A particle in a polyomino of 18 squares

A B C D ·
E F G H I
J K L M N
O P Q R ·

A to R are unit squares. Bound the lowest eigenvalue λ of the continuum −∇² in the lettered region, with ψ = 0 on its walls. How much does λ rise when one square is removed?

Bounds, including those on each rise, are rounded outwards (lower ones down, upper ones up). Gaps and rises come from the printed bounds.

Enlarging the region lowers λ, so the enclosing 5×4 box gives λ ≥ π²(1/25 + 1/16) ≥ 1.011. Rounding it into a disc of the same area 18 also lowers it (Faber–Krahn), so λ ≥ 2.4048²π/18 ≥ 1.009. Along a wall-to-wall chord of length ℓ, the kinetic energy is at least π²/ℓ² per unit probability. Summed over the axis-parallel chords through a point, 1/ℓ² is 1/25 + 1/16 = 41/400 in E, F, G, H, J, K, L and M; 1/16 + 1/16 = 1/8 in A, B, C, D, O, P, Q and R; 1/25 + 1/4 = 29/100 in I and N. So λ ≥ 41π²/400 ≥ 1.011.

The inscribed 4×4 rectangle ABCDEFGHJKLMOPQR gives λ ≤ π²/8 ≤ 1.234. A better trial state mixes the normalized ground states of two rectangles, each extended by zero: u₁ on ABCDEFGHJKLMOPQR (4×4, level 1.234) and u₂ on EFGHIJKLMN (5×2, level 2.863). Where they overlap, (∫uᵢuⱼ, ∫∇uᵢ·∇uⱼ) is (0.789, 0.799) for u₁u₂. These are rounded to the safe side, and ψ = 10u₁ + u₂ has ∫ψ² ≥ 116.78 and ∫|∇ψ|² ≤ 142.243, so λ ≤ 1.219.

Hersch's method gives each shared edge its own number p, and adds p∫ψ² over that edge to the energy on one side and −p∫ψ² on the other, which changes nothing in total. Each square then separates into intervals with these Robin coefficients at their ends (∞ at walls), and λ is at least the lowest square's level. The table gives each interval's two coefficients and its ground state, with rounded constants and coordinates measured within the square, and adds up the exact levels, each rounded down.

square | x ends: ground state | y ends: ground state | level ≥
A | (∞, −0.83): sin(0.702x) | (−0.78, ∞): sin(0.795(1−y)) | 0.492 + 0.631 = 1.123
B | (0.83, −0.12): cos(0.700x − 0.87) | (−0.78, ∞): sin(0.795(1−y)) | 0.490 + 0.631 = 1.121
C | (0.12, 0.43): cos(0.711x − 0.17) | (−0.79, ∞): sin(0.777(1−y)) | 0.505 + 0.604 = 1.109
D | (−0.43, ∞): sin(1.24(1−x)) | (−1.13, ∞): sinh(0.633(1−y)) | 1.527 − 0.401 = 1.126
E | (∞, −0.83): sin(0.702x) | (0, 0.78): cos(0.783y) | 0.492 + 0.613 = 1.105
F | (0.83, −0.11): cos(0.710x − 0.86) | (0, 0.78): cos(0.783y) | 0.503 + 0.613 = 1.116
G | (0.11, 0.42): cos(0.698x − 0.16) | (0, 0.79): cos(0.787y) | 0.487 + 0.619 = 1.106
H | (−0.42, 1.41): sin(0.546(1−x) + 0.37) | (0, 1.13): cos(0.899y) | 0.297 + 0.807 = 1.104
I | (−1.41, ∞): sinh(1.16(1−x)) | (0, ∞): cos(πy/2) | −1.336 + 2.467 = 1.131
J | (∞, −0.83): sin(0.702x) | (0.78, 0): cos(0.783(1−y)) | 0.492 + 0.613 = 1.105
K | (0.83, −0.11): cos(0.710x − 0.86) | (0.78, 0): cos(0.783(1−y)) | 0.503 + 0.613 = 1.116
L | (0.11, 0.42): cos(0.698x − 0.16) | (0.79, 0): cos(0.787(1−y)) | 0.487 + 0.619 = 1.106
M | (−0.42, 1.41): sin(0.546(1−x) + 0.37) | (1.13, 0): cos(0.899(1−y)) | 0.297 + 0.807 = 1.104
N | (−1.41, ∞): sinh(1.16(1−x)) | (∞, 0): sin(πy/2) | −1.336 + 2.467 = 1.131
O | (∞, −0.83): sin(0.702x) | (∞, −0.78): sin(0.795y) | 0.492 + 0.631 = 1.123
P | (0.83, −0.12): cos(0.700x − 0.87) | (∞, −0.78): sin(0.795y) | 0.490 + 0.631 = 1.121
Q | (0.12, 0.43): cos(0.711x − 0.17) | (∞, −0.79): sin(0.777y) | 0.505 + 0.604 = 1.109
R | (−0.43, ∞): sin(1.24(1−x)) | (∞, −1.13): sinh(0.633y) | 1.527 − 0.401 = 1.126

Hence λ ≥ 1.104, set by H and M. Subdividing tightens this. Each row below uses the optimal p on its grid for the lower bound, and Rayleigh–Ritz with piecewise biquadratic functions for the upper one. Graded parts grow as 1:3:5:… from both ends.

parts per side | numbers p | functions | lower | upper | gap/upper | time
1 | 27 | 55 | 1.111 | 1.140 | 2.5% | 6 ms
2 equal | 126 | 253 | 1.121 | 1.136 | 1.3% | 20 ms
4 equal | 540 | 1081 | 1.1281 | 1.1348 | 0.59% | 40 ms
8 equal | 2232 | 4465 | 1.1313 | 1.1344 | 0.27% | 0.2 s
8 graded | 2232 | 4465 | 1.1325 | 1.1341 | 0.14% | 0.2 s
16 graded | 9072 | 18145 | 1.13358 | 1.13402 | 0.039% | 1.0 s

The certificate's 1.104 closes 76% of the gap between the chords' 1.011 and the upper bound 1.13402.

Removing a square can only raise λ. The same method encloses the new level, here for six of the squares, favouring the well-occupied ones, beside the (uncertified) probability that each held before. Rises are measured from [1.13358, 1.13402].

removed | probability | lower | upper | rise
A | 0.6% | 1.224 | 1.226 | 7.9% to 8.2%
C | 3.7% | 1.476 | 1.479 | 30% to 31%
E | 2.9% | 1.382 | 1.385 | 21% to 23%
F | 14% | 1.976 | 1.983 | 74% to 75%
G | 17% | 2.363 | 2.369 | 108% to 109%
H | 7.0% | 1.566 | 1.569 | 38% to 39%